Raising a lower bound with dressed operators: 10 electrons in 7 orbitals of nitroxyl

Nitroxyl (HNO, SMILES N=O). It lies in the xy plane. Bond lengths in Å: N–O 1.20; N–H 1.06. We keep 10 electrons in 7 localized RHF/def2-SVP orbitals, and freeze the other 6. Filled in the mean field: 1 = sp(O), 2 = σ(N–H), 3 = sp(N), 4 = πz(N–O), 5 = p(O). Empty: 6 = πz*(N–O), 7 = σ*(N–H).

Let a_p and b_p remove an up and a down electron from orbital p, and E_pq = a_p†a_q + b_p†b_q. Then H = Σ h_pq E_pq + ½ Σ (pq|rs) (E_pq E_rs − δ_qr E_ps) is defined by these rounded integrals, with h_pq = h_qp and (pq|rs) = (qp|rs) = (rs|pq). Any others are set to zero. That can drop small repulsion integrals, apart from their mean field, which we add to h. With that and the rounding, this H is only a model of the active space. Energies are in millihartree.
h11 = −5425, h22 = −4719, h33 = −4612, h44 = −5055, h55 = −5204, h66 = −4840, h77 = −3624, h12 = 32, h13 = 47, h15 = 10, h17 = −34, h23 = −149, h25 = 171, h27 = −690, h35 = −117, h37 = 71, h46 = 236, h57 = −148
(11|11) = 877, (11|22) = 288, (11|33) = 297, (11|44) = 558, (11|55) = 744, (11|66) = 526, (11|77) = 284, (22|22) = 780, (22|33) = 517, (22|44) = 422, (22|55) = 333, (22|66) = 489, (22|77) = 670, (33|33) = 797, (33|44) = 452, (33|55) = 342, (33|66) = 545, (33|77) = 495, (44|44) = 579, (44|55) = 574, (44|66) = 571, (44|77) = 395, (55|55) = 800, (55|66) = 534, (55|77) = 324, (66|66) = 613, (66|77) = 455, (77|77) = 639
(14|14) = 62, (15|15) = 122, (16|16) = 63, (17|17) = 5, (23|23) = 26, (24|24) = 18, (25|25) = 5, (26|26) = 30, (27|27) = 169, (34|34) = 28, (36|36) = 58, (37|37) = 35, (45|45) = 24, (46|46) = 187, (47|47) = 10, (56|56) = 18, (57|57) = 15, (67|67) = 19
(11|12) = 8, (11|17) = 21, (11|23) = −11, (11|25) = −8, (11|27) = 43, (11|35) = −5, (11|37) = −17, (11|46) = −208, (11|57) = 67, (22|12) = −16, (22|15) = −14, (22|17) = −13, (22|23) = 22, (22|25) = 10, (22|27) = 61, (22|35) = 4, (22|37) = 43, (22|46) = 125, (22|57) = −34, (33|12) = −4, (33|13) = −7, (33|15) = 9, (33|23) = 22, (33|25) = −11, (33|27) = 146, (33|37) = −23, (33|46) = 153, (33|57) = −16, (44|12) = −4, (44|13) = −7, (44|17) = 4, (44|25) = −15, (44|27) = 91, (44|35) = 5, (44|37) = −16, (44|46) = −53, (44|57) = 25, (55|13) = −5, (55|17) = 12, (55|23) = −16, (55|25) = −15, (55|27) = 51, (55|37) = −22, (55|46) = −171, (55|57) = 64, (66|12) = −6, (66|13) = −6, (66|23) = 12, (66|25) = −13, (66|27) = 123, (66|37) = −8, (66|46) = 12, (66|57) = 16, (77|12) = −11, (77|15) = −9, (77|17) = −9, (77|23) = 9, (77|25) = 11, (77|27) = 22, (77|37) = 32, (77|46) = 106, (77|57) = −34
(12|27) = −5, (12|46) = −7, (13|15) = −6, (14|16) = −61, (14|36) = 4, (15|17) = 20, (15|27) = 5, (15|35) = −4, (15|37) = −6, (16|24) = −5, (16|26) = −6, (16|34) = −5, (16|36) = −11, (17|46) = −9, (23|27) = 18, (23|37) = 22, (23|46) = 16, (24|26) = 23, (24|34) = 10, (24|36) = 16, (24|47) = 10, (24|67) = 15, (25|27) = −18, (25|37) = 6, (26|34) = 15, (26|36) = 23, (26|47) = 14, (26|67) = 21, (27|37) = −14, (27|46) = 51, (27|57) = 10, (34|36) = 39, (34|47) = 5, (34|67) = 9, (35|37) = −4, (36|47) = 8, (36|67) = 14, (37|46) = 7, (37|57) = −4, (45|56) = −19, (45|67) = −5, (46|57) = −35, (47|67) = 12

E₀ is the lowest energy of this finite-basis H for 10 electrons with total spin 0. ⟨H⟩ is linear in the moments γ_pq = ⟨E_pq⟩ and Γ(pq|rs) = ⟨E_pq E_rs⟩ − δ_qr γ_ps, the spin-free one- and two-electron reduced density matrices (RDMs). As H is real, we can take the state to be real, with γ_pq = γ_qp and Γ(pq|rs) = Γ(rs|pq) = Γ(qp|sr). Minimizing ⟨H⟩ over all values of the moments that meet a chosen set of necessary conditions is a semidefinite program, and gives a lower bound (the variational 2-RDM method, or bootstrap).

Our operators are the excitations E_pq, the triplet excitations M_pq = √6 b_p†a_q, the singlet pairs S_pq = b_q a_p + b_p a_q, the triplet pairs T_pq = √6 a_q a_p, the hole pairs S† and T†, and c_p = √2 a_p and c†. The square roots only clear fractions. Averaging a state over all directions of its spin leaves γ and Γ unchanged, so we always do so, for trial states too. Then γ and Γ determine the averages of our operators' products. Normal ordering gives
⟨E_pq†E_rs⟩ = δ_pr γ_qs + Γ(qp|rs)
⟨M_pq†M_rs⟩ = 3δ_pr γ_qs − Γ(qp|rs) − 2Γ(qs|rp)
⟨S_pq†S_rs⟩ = Γ(pr|qs) + Γ(ps|qr)

The N-representability conditions that we impose are:
- Sum rules, two for the number of electrons and one for the total spin: Σ γ_pp = 10, Σ_r Γ(pq|rr) = 9γ_pq and Σ_r Γ(pr|rq) = −3γ_pq.
- Box bounds: 0 ≤ γ_pp ≤ 2, 0 ≤ Γ(pp|qq) ≤ 4, and any other γ is within ±1 and Γ within ±2.
- ⟨A†A⟩ ≥ 0 for each single operator A above.
- The square O†O has ⟨O†O⟩ ≥ 0 for every real combination O of the operators in a chosen basis, so that their moment matrix ⟨A†B⟩ is positive semidefinite. It has a block for each type of operator, and the constant 1 counts as type E. Complete blocks give the P (S, T), Q (S†, T†) and G (E, M) conditions.

This H is small enough to diagonalize, so we do that first. To make a trial state, we take the main kets of the exact lowest state, and optimize and round their amplitudes. This trial state, which we don't normalize, gives an upper bound. In its kets, pq creates the singlet pair a_p†b_q† + a_q†b_p†, and pp creates a_p†b_p†.
ψ = 100|11 22 33 44 55⟩ − 23|11 22 33 55 66⟩ − 10|11 33 44 55 77⟩ − 5|11 22 44 55 66⟩ + 3|11 22 33 46 55⟩ − 3|22 33 44 55 66⟩ − 2|11 22 33 44 66⟩ + 2|11 22 33 46 57⟩ − 2|11 22 35 44 66⟩ − 2|11 22 44 55 77⟩ − 2|11 23 44 55 77⟩ + 2|11 24 33 55 67⟩ + 2|11 25 33 44 77⟩ + 2|11 33 55 66 77⟩ − |11 22 33 44 57⟩ − |11 22 33 44 77⟩ − |11 22 33 57 66⟩ + |11 22 34 55 67⟩ − |11 22 35 44 77⟩ − |11 27 33 44 55⟩ − |11 27 33 46 55⟩ + |11 27 33 55 66⟩ − |11 33 44 55 66⟩
Its energy is U ≈ −28732.970, and its correlation energy, counted from its first ket, is 74. The orbitals hold 2.00, 1.98, 1.99, 1.89, 2.00, 0.11 and 0.03 electrons. By the gap we mean U minus the lower bound, and by a gain or loss a rise or fall of the lower bound. We also solve with complete blocks beforehand, and use that bound and E₀ to judge our progress and decide when to stop.

We start with these operators in the basis:
Complete blocks: S†, T†
The bound is then −28910.0.

The solver's cost grows with the size of the moment matrix, so here we add dressed operators: fixed combinations of up to 5 terms, each of which takes only one row. To find candidates, we take the matrix that each block would have if it were complete, as 1 − θ times its value at the minimizer plus θ times its value in ψ. We search it for small submatrices with a negative eigenvalue, and round the lowest eigenvectors of the most promising. There are three ways to use each: imposing only its own square, adding it to the basis as one operator, so that it can mix with the others in its block, and adding each of its terms separately. Each way includes the one before. At each step we try each candidate as one operator, and keep the one that gains most. Afterwards we compare the three ways for the winner and a random sample of the others. Choices are made before rounding, and ties or very near ties are broken arbitrarily. Gains, losses and computed bounds follow from the rounded gaps, so a very small gain or loss shows as zero. Moments, matrix entries, weights and other diagnostics are each rounded from unrounded values, so they can disagree in the last digits, or show as zero when small. Numbers are computed in floating point unless they are called proved. Proved bounds are rounded outwards, and the windows between them come from the printed numbers, as do percentages. By the minimizer we mean the optimal moments, taken near their analytic centre if they aren't unique.

The dual solution is a certificate: it writes ⟨H⟩ as the bound plus nonnegative terms, such as weighted squares. A term's slack is its value in ψ, so the slacks add up to the gap and show where the bound, or ψ, falls short. In a tight certificate, an operator's square can therefore have a large weight only if the operator nearly annihilates ψ. A certificate's split into squares isn't unique, so squares that we quote in different places can come from different splits. If a square averages to −v at the minimizer, forcing it up to zero should raise the bound by about kv²/2, where k is its stiffness. A new operator often gains more than that, since it allows other squares too. One extra solve gives the stiffness of every square: 1/k = gᵀ(∇²Φ)⁻¹g, where g is the gradient of that average with respect to the independent moments, and Φ = −μ Σ log det is the interior-point solver's barrier, summed over the blocks and scalar inequalities, at the central path's point with μ = gap/200.

Step 1. The gap is 177.0. We try 11 candidates, and show 5.
Slack in each block or other part of the certificate, leaving out any that rounds to zero: single operators 4, S† 144, T† 29.
Terms with most slack, taking at most one from each block: the square of S22† − 0.81 S27† + 0.73 S77† − 0.4 S57† + … with weight 39 has 61; the square of T24† + 0.89 T45† + 0.82 T26† − 0.25 T14† + … with weight 65 has 19.
The off-diagonal moments that lower the minimizer's energy most, relative to ψ, are Γ(46|64) = −0.57 (−0.01 in ψ; coefficient 187 in ⟨H⟩, counting every term with this moment), Γ(46|55) = 0.26 (0.08 in ψ; coefficient −342 in ⟨H⟩) and γ25 = −0.17 (0.00 in ψ; coefficient 342 in ⟨H⟩).
The minimizer has Γ(57|77) = 0.50 (0.00 in ψ; coefficient −68 in ⟨H⟩), γ77 = 0.05, Γ(55|77) = 0.08, Γ(57|75) = −0.01 and Γ(77|77) = 0.00. For O = M57 + M77,
⟨O†O⟩ = [3γ77 − 2Γ(55|77) − Γ(57|75)] + [3γ77 − 3Γ(77|77)] − 6Γ(57|77) = 0.00 + 0.15 − 3.00 = −2.85, against 0.02 in ψ.
θ | O | ⟨O†O⟩ | in ψ | k | kv²/2 | gain from its square | as one operator | as separate terms
0 | E67 + 0.8 E76 + 0.4 E56 + 0.3 E65 | −2.6 | 0.26 | 2.8 | 9.5 | 6.8 | 6.8 | 12.1
0 | E67 + 0.8 E76 | −1.7 | 0.11 | 5.0 | 7.2 | 5.6 | 5.6 | 6.8
0 | M67 − 0.8 M76 | −5.3 | 0.31 | 0.57 | 8.0 | 5.8 | 5.8 | 7.8
0 | M57 + M77 | −2.9 | 0.02 | 18 | 76 | 33.6 | 33.6 | 36.2
0.7 | S77 + 0.8 S66 | −3.9 | 0.20 | 1.3 | 10 | 6.7 | 6.7 | 7.6
We keep M57 + M77. Since M57 puts an electron into the nearly full p(O), it nearly annihilates ψ, and its square averages to only 0.0033 there.

Step 2. The gap is 143.4. We try 5 candidates, and show 4.
The minimizer has Γ(67|67) = −1.71 (0.00 in ψ; coefficient 19 in ⟨H⟩), γ66 = 0.28, γ77 = 0.07 and Γ(67|76) = −0.05. For O = E67 + 0.9 E76,
⟨O†O⟩ = [γ77 + Γ(67|76)] + 0.81[γ66 + Γ(67|76)] + 1.8Γ(67|67) = 0.02 + 0.19 − 3.08 = −2.87, against 0.13 in ψ.
θ | O | ⟨O†O⟩ | in ψ | k | kv²/2 | gain from its square | as one operator | as separate terms
0 | E67 + 0.9 E76 | −2.9 | 0.13 | 5.2 | 22 | 12.6 | 12.6 | 13.2
0 | M67 − 0.9 M76 | −8.7 | 0.37 | 0.60 | 23 | 12.8 | 12.8 | 13.9
0 | M47 − M67 | −1.3 | 0.08 | 31 | 26 | 19.7 | 19.7 | 22.9
0 | S77 + 0.9 S66 | −5.8 | 0.24 | 1.4 | 24 | 12.8 | 12.8 | 13.9
We keep M47 − M67. Since M67 takes an electron from the nearly empty σ*(N–H), it nearly annihilates ψ, and its square averages to only 0.072 there.

Step 3. The gap is 123.7. We try 7 candidates, and show 4.
Terms with most slack: the square of S22† − 0.79 S27† + 0.56 S77† + 0.36 S37† + … with weight 47 has 41; the square of T24† + 0.82 T45† + 0.49 T26† − 0.27 T67† + … with weight 67 has 25.
Off the diagonal, the energy is lowered most by γ27 = 0.04 (−0.02 in ψ; coefficient −1380 in ⟨H⟩), Γ(27|46) = −0.50 (−0.07 in ψ; coefficient 102 in ⟨H⟩), Γ(27|66) = −0.19 (−0.01 in ψ; coefficient 246 in ⟨H⟩) and Γ(67|67) = −1.70 (0.00 in ψ; coefficient 19 in ⟨H⟩).
The minimizer has Γ(67|67) = −1.70 (0.00 in ψ; coefficient 19 in ⟨H⟩), Γ(66|66) = 0.15 and Γ(77|77) = 0.06. For O = S66 + S77,
⟨O†O⟩ = 2Γ(66|66) + 2Γ(77|77) + 4Γ(67|67) = 0.30 + 0.12 − 6.80 = −6.38, against 0.28 in ψ.
θ | O | ⟨O†O⟩ | in ψ | k | kv²/2 | gain from its square | as one operator | as separate terms
0.7 | E67 + 0.9 E76 | −2.9 | 0.13 | 4.1 | 17 | 11.5 | 11.5 | 11.9
0 | M77 + 0.9 M27 | −1.3 | 0.05 | 21 | 18 | 19.9 | 22.1 | 22.3
0.7 | S77 + 0.9 S66 | −5.8 | 0.24 | 1.1 | 19 | 11.5 | 11.5 | 11.7
0 | S66 + S77 | −6.4 | 0.28 | 0.88 | 18 | 11.4 | 11.4 | 11.7
We keep M77 + 0.9 M27.

Step 4. The gap is 101.6. We try 7 candidates, and show 4.
Slack by part: single operators 4, M 4, S† 63, T† 31.
The minimizer has Γ(27|46) = −0.58 (−0.07 in ψ; coefficient 102 in ⟨H⟩). For A = E27, B = E46, C = E64 and D = E72,
⟨A†A⟩ = γ77 + Γ(27|72) = 0.05
⟨A†B⟩ = Γ(27|64) = −0.01, ⟨B†B⟩ = γ66 + Γ(46|64) = 0.10
⟨A†C⟩ = Γ(27|46) = −0.58, ⟨B†C⟩ = Γ(46|46) = −0.42, ⟨C†C⟩ = γ44 + Γ(46|64) = 1.75
⟨A†D⟩ = Γ(27|27) = −0.39, ⟨B†D⟩ = Γ(27|46) = −0.58, ⟨C†D⟩ = Γ(27|64) = −0.01, ⟨D†D⟩ = γ22 + Γ(27|72) = 1.85
So O = A + 0.9B + 0.5C + 0.4D has ⟨O†O⟩ = −0.85, against 0.28 in ψ.
θ | O | ⟨O†O⟩ | in ψ | k | kv²/2 | gain from its square | as one operator | as separate terms
0.7 | E67 + 0.9 E76 | −2.8 | 0.13 | 3.1 | 12 | 7.6 | 7.6 | 7.8
0 | E27 + 0.9 E46 + 0.5 E64 + 0.4 E72 | −0.85 | 0.28 | 52 | 19 | 13.8 | 13.8 | 21.2
0 | M67 − M76 | −9.4 | 0.43 | 0.28 | 12 | 7.9 | 8.7 | 13.1
0.7 | S77 + 0.9 S66 | −5.5 | 0.24 | 0.81 | 12 | 7.6 | 7.6 | 7.8
We keep E27 + 0.9 E46 + 0.5 E64 + 0.4 E72. To see why E46 and E64 go together, note that E46|11 22 33 55 66⟩ = E64|11 22 33 44 55⟩. These kets have amplitudes −23 and 100 in ψ, so they cancel in E46 + 0.23 E64. Its square averages to 0.011 in ψ, against 0.11 for E46 alone.

Step 5. The gap is 87.8. We try 7 candidates, and show 4.
Terms with most slack: the square of S22† + 0.58 S77† + 0.54 S37† + 0.43 S33† + … with weight 32 has 33; the square of T45† + 0.37 T24† + 0.33 T26† − 0.29 T14† + … with weight 74 has 15.
Off the diagonal, the energy is lowered most by Γ(11|57) = −0.47 (−0.02 in ψ; coefficient 134 in ⟨H⟩), Γ(46|57) = 0.60 (0.07 in ψ; coefficient −70 in ⟨H⟩) and Γ(55|57) = −0.27 (−0.01 in ψ; coefficient 128 in ⟨H⟩).
The minimizer has Γ(67|67) = −1.65 (0.00 in ψ; coefficient 19 in ⟨H⟩), γ66 = 0.23, γ77 = 0.12 and Γ(67|76) = −0.03. For O = E67 + E76,
⟨O†O⟩ = [γ77 + Γ(67|76)] + [γ66 + Γ(67|76)] + 2Γ(67|67) = 0.09 + 0.20 − 3.30 = −3.01, against 0.15 in ψ.
θ | O | ⟨O†O⟩ | in ψ | k | kv²/2 | gain from its square | as one operator | as separate terms
0 | E67 + E76 | −3.0 | 0.15 | 2.7 | 12 | 7.4 | 7.4 | 7.6
0 | E46 − 0.6 E57 + 0.4 E64 − 0.3 E75 | −0.37 | 0.19 | 160 | 11 | 7.5 | 8.1 | 20.2
0.7 | M67 − 0.9 M76 | −8.7 | 0.37 | 0.39 | 15 | 8.2 | 8.8 | 12.4
0 | S66 + S77 | −6.3 | 0.28 | 0.73 | 14 | 7.9 | 7.9 | 8.7
We keep M67 − 0.9 M76.

Step 6. The gap is 79.0. We try 12 candidates, and show 5.
The minimizer has Γ(37|77) = −0.24 (0.00 in ψ; coefficient 64 in ⟨H⟩), Γ(33|77) = 0.23, Γ(37|73) = −0.09 and Γ(77|77) = 0. For O = S77 + 0.9 S37,
⟨O†O⟩ = 2Γ(77|77) + 0.81[Γ(33|77) + Γ(37|73)] + 3.6Γ(37|77) = 0.00 + 0.11 − 0.86 = −0.75, against 0.067 in ψ.
θ | O | ⟨O†O⟩ | in ψ | k | kv²/2 | gain from its square | as one operator | as separate terms
0 | E37 + E77 − 0.5 E27 − 0.4 E66 + 0.3 E73 | −0.83 | 0.23 | 35 | 12 | 11.5 | 13.3 | 27.1
0 | E37 + 0.9 E77 − 0.4 E66 | −0.48 | 0.075 | 75 | 8.6 | 8.2 | 9.2 | 10.0
0.7 | E37 + 0.8 E77 − 0.7 E27 − 0.3 E66 − 0.1 E72 | −0.64 | 0.050 | 84 | 17 | 16.7 | 18.2 | 29.5
0 | S77 + 0.9 S37 | −0.75 | 0.067 | 40 | 11 | 10.3 | 10.3 | 10.4
0 | S37 + 0.9 S77 + 0.5 S66 | −1.1 | 0.13 | 30 | 18 | 9.8 | 9.8 | 14.9
We keep E37 + 0.8 E77 − 0.7 E27 − 0.3 E66 − 0.1 E72. Note that E27|11 33 44 55 77⟩ = E72|11 22 33 44 55⟩. These kets have amplitudes −10 and 100 in ψ, so they cancel in E27 + 0.1 E72. Its square averages to 0.0054 in ψ, against 0.024 for E27 alone.

Step 7. The gap is 60.8. We try 12 candidates, and show 5.
Slack by part: single operators 1, E 10, M 4, S† 30, T† 16.
Terms with most slack: the square of S22† + 0.67 S46† + 0.57 S33† − 0.41 S27† + … with weight 50 has 12; the square of T45† − 0.3 T14† + 0.27 T24† − 0.17 T67† + … with weight 96 has 11.
Off the diagonal, the energy is lowered most by Γ(11|57) = −0.32 (−0.02 in ψ; coefficient 134 in ⟨H⟩), Γ(46|64) = −0.20 (−0.01 in ψ; coefficient 187 in ⟨H⟩), Γ(46|57) = 0.47 (0.07 in ψ; coefficient −70 in ⟨H⟩) and Γ(55|57) = −0.19 (−0.01 in ψ; coefficient 128 in ⟨H⟩).
The minimizer has Γ(56|76) = 0.34 (0.00 in ψ; coefficient 0 in ⟨H⟩), γ66 = 0.29, γ77 = 0.08, Γ(55|66) = 0.36, Γ(56|65) = −0.17, Γ(66|77) = 0.11 and Γ(67|76) = −0.06. For O = M67 + 0.9 M56,
⟨O†O⟩ = [3γ77 − 2Γ(66|77) − Γ(67|76)] + 0.81[3γ66 − 2Γ(55|66) − Γ(56|65)] − 5.4Γ(56|76) = 0.08 + 0.26 − 1.84 = −1.50, against 0.08 in ψ.
θ | O | ⟨O†O⟩ | in ψ | k | kv²/2 | gain from its square | as one operator | as separate terms
0 | E67 + 0.6 E36 − 0.6 E56 | −0.62 | 0.033 | 49 | 9.4 | 3.3 | 3.3 | 3.9
0 | E67 − 0.9 E56 | −0.49 | 0.031 | 61 | 7.3 | 2.3 | 2.3 | 2.4
0 | M67 + 0.9 M56 | −1.5 | 0.08 | 9.2 | 10 | 2.3 | 3.2 | 3.3
0 | M67 − 0.9 M36 | −1.4 | 0.08 | 13 | 13 | 4.1 | 5.0 | 5.2
0 | S66 + 0.9 S37 − 0.9 S57 | −1.6 | 0.26 | 8.6 | 11 | 2.7 | 2.7 | 3.2
We keep M67 − 0.9 M36.

Step 8. The gap is 55.8. We try 13 candidates, and show 6.
The minimizer has Γ(46|57) = 0.47 (0.07 in ψ; coefficient −70 in ⟨H⟩), Γ(46|64) = −0.16 (−0.01 in ψ; coefficient 187 in ⟨H⟩), γ44 = 1.91, γ66 = 0.25, γ77 = 0.08, Γ(46|46) = −0.39, Γ(46|75) = 0.00 and Γ(57|75) = 0.02. For O = E57 − 0.8 E46 − 0.4 E64,
⟨O†O⟩ = [γ77 + Γ(57|75)] + 0.64[γ66 + Γ(46|64)] + 0.16[γ44 + Γ(46|64)] − 1.6Γ(46|75) − 0.8Γ(46|57) + 0.64Γ(46|46) = 0.10 + 0.06 + 0.28 + 0.00 − 0.38 − 0.25 = −0.19, against 0.071 in ψ.
θ | O | ⟨O†O⟩ | in ψ | k | kv²/2 | gain from its square | as one operator | as separate terms
0.7 | E46 − 0.8 E57 + 0.3 E64 − 0.1 E55 − 0.1 E75 | −0.31 | 0.034 | 430 | 21 | 13.0 | 16.5 | 24.5
0 | E57 − 0.8 E46 − 0.4 E64 | −0.19 | 0.071 | 340 | 6.1 | 6.4 | 9.0 | 15.2
0.7 | M57 + 0.9 M27 − 0.1 M72 + 0.07 M73 | −0.23 | 0.019 | 120 | 3.2 | 4.7 | 5.3 | 8.0
0 | S77 + 0.4 S46 − 0.2 S35 + 0.1 S22 + 0.1 S25 | −0.24 | 0.082 | 96 | 2.8 | 2.1 | 2.1 | 2.7
0 | S77 + 0.6 S46 − 0.2 S35 | −0.15 | 0.12 | 59 | 0.7 | 0.5 | 0.5 | 0.6
0.7 | S77 + 0.6 S46 + 0.1 S22 | −0.13 | 0.016 | 63 | 0.5 | 0.4 | 0.4 | 0.6
We keep E46 − 0.8 E57 + 0.3 E64 − 0.1 E55 − 0.1 E75.

Step 9. The gap is 39.3. We try 12 candidates, and show 5.
Terms with most slack: the square of E27 + 0.7 E46 − 0.54 E37 − 0.44 E77 + … with weight 73 has 9; the square of S22† + 0.69 S33† + 0.54 S46† + 0.41 S25† + … with weight 56 has 7; the square of M67 − 0.86 M47 − 0.08 M36 − 0.05 M76 with weight 39 has 3.2.
Off the diagonal, the energy is lowered most by γ27 = −0.001 (−0.022 in ψ; coefficient −1380 in ⟨H⟩), Γ(46|64) = −0.16 (−0.01 in ψ; coefficient 187 in ⟨H⟩) and Γ(27|27) = −0.30 (−0.19 in ψ; coefficient 169 in ⟨H⟩).
The minimizer has Γ(26|76) = −0.06 (0.00 in ψ; coefficient 42 in ⟨H⟩), Γ(67|67) = −0.08 (0.00 in ψ; coefficient 19 in ⟨H⟩), Γ(67|76) = −0.05 (0.00 in ψ; coefficient 19 in ⟨H⟩), γ66 = 0.24, γ77 = 0.05, Γ(26|62) = −0.18 and Γ(26|67) = −0.07. For O = E67 + 0.7 E26 + 0.5 E76,
⟨O†O⟩ = [γ77 + Γ(67|76)] + 0.49[γ66 + Γ(26|62)] + 0.25[γ66 + Γ(67|76)] + 1.4Γ(26|76) + Γ(67|67) + 0.7Γ(26|67) = 0.000 + 0.029 + 0.048 − 0.084 − 0.080 − 0.049 = −0.136, against 0.066 in ψ.
θ | O | ⟨O†O⟩ | in ψ | k | kv²/2 | gain from its square | as one operator | as separate terms
0 | E67 + 0.7 E26 + 0.5 E76 | −0.14 | 0.066 | 71 | 0.7 | 1.4 | 1.4 | 1.5
0.7 | E27 + 0.7 E46 + 0.2 E64 + 0.1 E72 | −0.10 | 0.005 | 1100 | 5.5 | 3.3 | 6.6 | 8.4
0.7 | M27 − 0.7 M66 − 0.1 M72 | −0.16 | 0.012 | 30 | 0.4 | 0.7 | 0.9 | 4.0
0 | S77 + 0.6 S46 + 0.1 S22 | −0.15 | 0.016 | 51 | 0.6 | 0.9 | 0.9 | 1.1
0.7 | S77 + 0.5 S46 + 0.2 S66 + 0.1 S22 + 0.1 S25 | −0.24 | 0.024 | 46 | 1.3 | 1.6 | 1.6 | 3.3
We keep E27 + 0.7 E46 + 0.2 E64 + 0.1 E72.

Step 10. The gap is 32.7. We try 14 candidates, and show 4.
θ | O | ⟨O†O⟩ | in ψ | k | kv²/2 | gain from its square | as one operator | as separate terms
0.7 | E47 + 0.9 E67 + 0.8 E26 + 0.4 E76 | −0.33 | 0.055 | 47 | 2.6 | 3.7 | 3.7 | 4.0
0 | M37 − M57 − 0.8 M27 + 0.2 M72 − 0.2 M73 | −0.49 | 0.20 | 14 | 1.7 | 2.4 | 3.2 | 4.7
0.7 | M46 − M57 − 0.2 M64 | −0.17 | 0.011 | 37 | 0.5 | 1.1 | 1.6 | 2.7
0 | S77 + 0.5 S46 + 0.3 S66 + 0.2 S22 − 0.1 S35 | −0.24 | 0.075 | 35 | 1.0 | 1.4 | 1.4 | 1.7
We keep E47 + 0.9 E67 + 0.8 E26 + 0.4 E76.

Step 11. The gap is 29.04. We try 13 candidates, and show 4.
Slack by part: single operators 1.1, E 6.7, M 2.2, S† 14.3, T† 4.7.
Terms with most slack: the square of S22† + 0.71 S33† + 0.26 S44† + 0.24 S77† + … with weight 82 has 6; the square of E27 − 0.7 E37 + 0.6 E57 − 0.56 E77 + … with weight 78 has 3.9.
θ | O | ⟨O†O⟩ | in ψ | k | kv²/2 | gain from its square | as one operator | as separate terms
0 | E27 − 0.5 E55 + 0.3 E33 + 0.2 E44 + 0.2 E72 | −0.072 | 0.041 | 250 | 0.65 | 1.05 | 3.74 | 6.24
0 | M37 − M57 − 0.8 M27 + 0.2 M72 − 0.2 M73 | −0.56 | 0.20 | 13 | 2.0 | 2.55 | 3.30 | 3.97
0.7 | M46 − M57 + 0.8 M37 − 0.2 M64 | −0.33 | 0.021 | 15 | 0.82 | 1.26 | 1.53 | 1.93
0.7 | S77 + 0.1 S22 − 0.06 S23 | −0.058 | 0.0071 | 260 | 0.44 | 0.63 | 0.63 | 1.02
We keep E27 − 0.5 E55 + 0.3 E33 + 0.2 E44 + 0.2 E72. Note that E33|11 22 33 44 55⟩ = E55|11 22 33 44 55⟩. So this ket of ψ is annihilated by E33 − E55. Its square averages to 0.016 in ψ, against 4.0 for E33 alone.

Step 12. The gap is 25.30. We try 14 candidates, and show 5.
The minimizer has Γ(46|64) = −0.10 (−0.01 in ψ; coefficient 187 in ⟨H⟩). For A = E46, B = E17, C = E64 and D = E75,
⟨A†A⟩ = γ66 + Γ(46|64) = 0.100
⟨A†B⟩ = Γ(17|64) = 0.003, ⟨B†B⟩ = γ77 + Γ(17|71) = 0.002
⟨A†C⟩ = Γ(46|46) = −0.416, ⟨B†C⟩ = Γ(17|46) = 0.061, ⟨C†C⟩ = γ44 + Γ(46|64) = 1.80
⟨A†D⟩ = Γ(46|57) = 0.17, ⟨B†D⟩ = Γ(17|57) = 0.00, ⟨C†D⟩ = Γ(46|75) = −0.04, ⟨D†D⟩ = γ55 + Γ(57|75) = 1.91
So O = A − 0.8B + 0.3C − 0.1D has ⟨O†O⟩ = −0.033, against 0.027 in ψ.
θ | O | ⟨O†O⟩ | in ψ | k | kv²/2 | gain from its square | as one operator | as separate terms
0 | E46 − 0.8 E17 + 0.3 E64 + 0.3 E77 − 0.1 E75 | −0.048 | 0.031 | 380 | 0.44 | 0.58 | 1.88 | 3.57
0 | E46 − 0.8 E17 + 0.3 E64 − 0.1 E75 | −0.033 | 0.027 | 520 | 0.28 | 0.38 | 1.31 | 3.06
0 | M37 − M57 − 0.9 M27 + 0.2 M72 − 0.2 M73 | −0.41 | 0.18 | 13 | 1.1 | 1.32 | 2.17 | 2.71
0.7 | M57 − 0.9 M46 + 0.2 M64 | −0.12 | 0.005 | 110 | 0.79 | 0.78 | 1.30 | 1.51
0.7 | S77 + 0.1 S22 − 0.1 S23 + 0.06 S25 − 0.05 S35 | −0.13 | 0.013 | 320 | 2.7 | 2.52 | 2.52 | 2.68
We keep S77 + 0.1 S22 − 0.1 S23 + 0.06 S25 − 0.05 S35. Note that S77|11 33 44 55 77⟩ = S22|11 22 33 44 55⟩. These kets have amplitudes −10 and 100 in ψ, so they cancel in S77 + 0.1 S22. Its square averages to 0.0089 in ψ, against 0.047 for S77 alone.

With 12 dressed operators, the bound is −28755.75 and the gap is 22.78. We stop here to keep the program small. The operators' squares alone would leave a gap of 36.4, and their separate terms (28 operators) would leave 16.69.
For comparison, a greedy search with up to 12 plain operators picks these, with the gap after each: M57 and M77 → 140.8; M46 → 128.9; M27 → 112.1; M47 and M67 → 96.7; M76 → 88.1; M72 → 78.5; M37 → 70.2; E27, E46 and E64 → 54.6.

Completing every block, which gives all of P, Q and G, would leave a gap of 5.08. Adding the T1 and T2 conditions as well, ⟨O†O + OO†⟩ ≥ 0 for every cubic O, would leave 1.527.

The sum-of-squares certificate for the conditions that we chose, rounded to rational numbers and verified in exact arithmetic, proves E₀ ≥ −28755.75. These are some of its main squares:
weight | operator | slack
327 | S11† − 0.09 S46† + 0.09 S55† + 0.05 S66† + … | 0.1
221 | S23† + 0.23 S22† + 0.23 S33† + 0.16 S25† + … | 0.8
184 | T45† + 0.58 T56† + 0.2 T24† − 0.06 T34† + … | 0.6
163 | S33† + 0.21 S35† − 0.12 S37† + 0.1 S46† + … | 1.2
110 | S24† + 0.47 S26† − 0.12 S56† + 0.11 S67† + … | 1.4
76 | T56† − 0.48 T26† − 0.29 T24† − 0.26 T47† + … | 0.5
Note that S11†|22 33 44 55 66⟩ = S66†|11 22 33 44 55⟩. These kets have amplitudes −3 and 100 in ψ, so they cancel in S11† + 0.03 S66†. Its square averages to 0.000042 in ψ, against 0.0033 for S11† alone.

With the trial state, we have proved −28755.75 ≤ E₀ ≤ −28732.97, a window of 22.78, or 31% of ψ's correlation energy. Our earlier diagonalization gave E₀ ≈ −28734.43, so the lower bound is off by 21.32 and the upper by 1.46.